A strict-correlation bound on the ground state of two electrons hopping on 5 sites of a triangular lattice

A finite lattice model has two spin-½ electrons, at most two per site. Along two unit vectors at 60°, the sites are A (1,0), B (0,1), C (1,1), D (0,2), E (1,2):

   A
  B C
   D E

The Coulomb pair energy 120/r is rounded to w = 120, 69, 60 at squared distances r² = 1, 3, 4. A pair on one site has w = 180. A trap 36r² around C gives the rounded site energies v = A 36, B 36, C 0, D 36, E 36. With n_i counting the particles on site i, the Hamiltonian is Ĥ = T + Σ v_i n_i + W, where W is the total repulsion and T hops with amplitude −t = −30 along the bonds AB, AC, BC, BD, CD, CE, DE. E₀ is its lowest eigenvalue.

Bounds are rounded outwards (lower ones down, upper ones up). Gaps come from the printed numbers.

The pair energies are
    A   B   C   D   E
A 180 120 120  69  60
B     180 120 120  69
C         180 120 120
D             180 120
E                 180

Upper bounds. Without hopping, the best configuration (list of occupied sites) is AE, with repulsion 60 and site energy 72, so E₀ ≤ 132. A trial vector from diagonalizing 25 states of least |S_z| gives E₀ ≤ −6.66, with ⟨n⟩ = A 0.29, B 0.37, C 0.68, D 0.37, E 0.29. Gaps are relative to the 138.66 that hopping gains.

Lower bounds. For any potential u, Ĥ = (T + Σ (v_i + u_i) n_i) + (W − Σ u_i n_i). The first part describes free fermions, and is at least the sum of its lowest filled levels, which are rounded down here. The second is classical, and is at least its minimum over the 15 configurations.
1. Take u = 0. The filled levels sum to −2·65.72 = −131.44. The classical minimum is 60, at AE. So E₀ ≥ −71.44 (gap 47%).
2. Take u = −v, which leaves bare hopping. The filled levels sum to −2·88.07 = −176.14. The classical minimum is 60 + 72 = 132, at AE. So E₀ ≥ −44.14 (gap 27%).
3. Take the mean field of the trial occupations, Σ_{j≠i} w_ij ⟨n_j⟩ + 90⟨n_i⟩, rounded and shifted: u = (0, 19, 25, 19, 0). The filled levels sum to −2·48.66 = −97.32. The classical minimum is 69 − 19 = 50, at AD (tied with BE). So E₀ ≥ −47.32 (gap 29%).
4. Maximize over u, which is Kohn–Sham theory with the strictly correlated functional, and round: u = (0, 9, 51, 9, 0). The filled levels sum to −2·43.65 = −87.30. The classical minimum is 69 − 9 = 60, at AD (tied with AE, BC, BE and CD). So E₀ ≥ −27.30 (gap 15%).

Before u is rounded, mixtures of the free ground states and of the classical minima share one density, A 0.28, B 0.43, C 0.57, D 0.43, E 0.28 (uncertified; rounding makes them total 1.99). The determinant of the filled levels is itself a trial state, with energy at most 0.2. The gap of 20.64 has two sources: the trial vector lies 5.05 above step 4's sum of levels and 15.59 above its classical minimum. Eight of the vector's likeliest configurations are
configuration | repulsion W | Σu | W − Σu above its minimum | probability
BC | 120 | 60 | 0 | 0.145
CD | 120 | 60 | 0 | 0.145
CC | 180 | 102 | 18 | 0.098
AC | 120 | 51 | 9 | 0.096
CE | 120 | 51 | 9 | 0.096
AD | 69 | 9 | 0 | 0.081
BE | 69 | 9 | 0 | 0.081
BD | 120 | 18 | 42 | 0.067

Changing the hopping, with u optimized anew and each gap relative to that hopping's gain:
t | E₀ ≥, with u = 0 | E₀ ≥, best u | E₀ ≤ | gap
2 | 59.0 | 129.42 | 130.69 | 97%
8 | 43.8 | 100.36 | 112.09 | 59%
20 | −15.4 | 31.15 | 49.69 | 23%
30 | −71.5 | −27.30 | −6.66 | 15%
80 | −361.9 | −320.53 | −296.63 | 5.6%
200 | −1065.4 | −1024.92 | −999.60 | 2.2%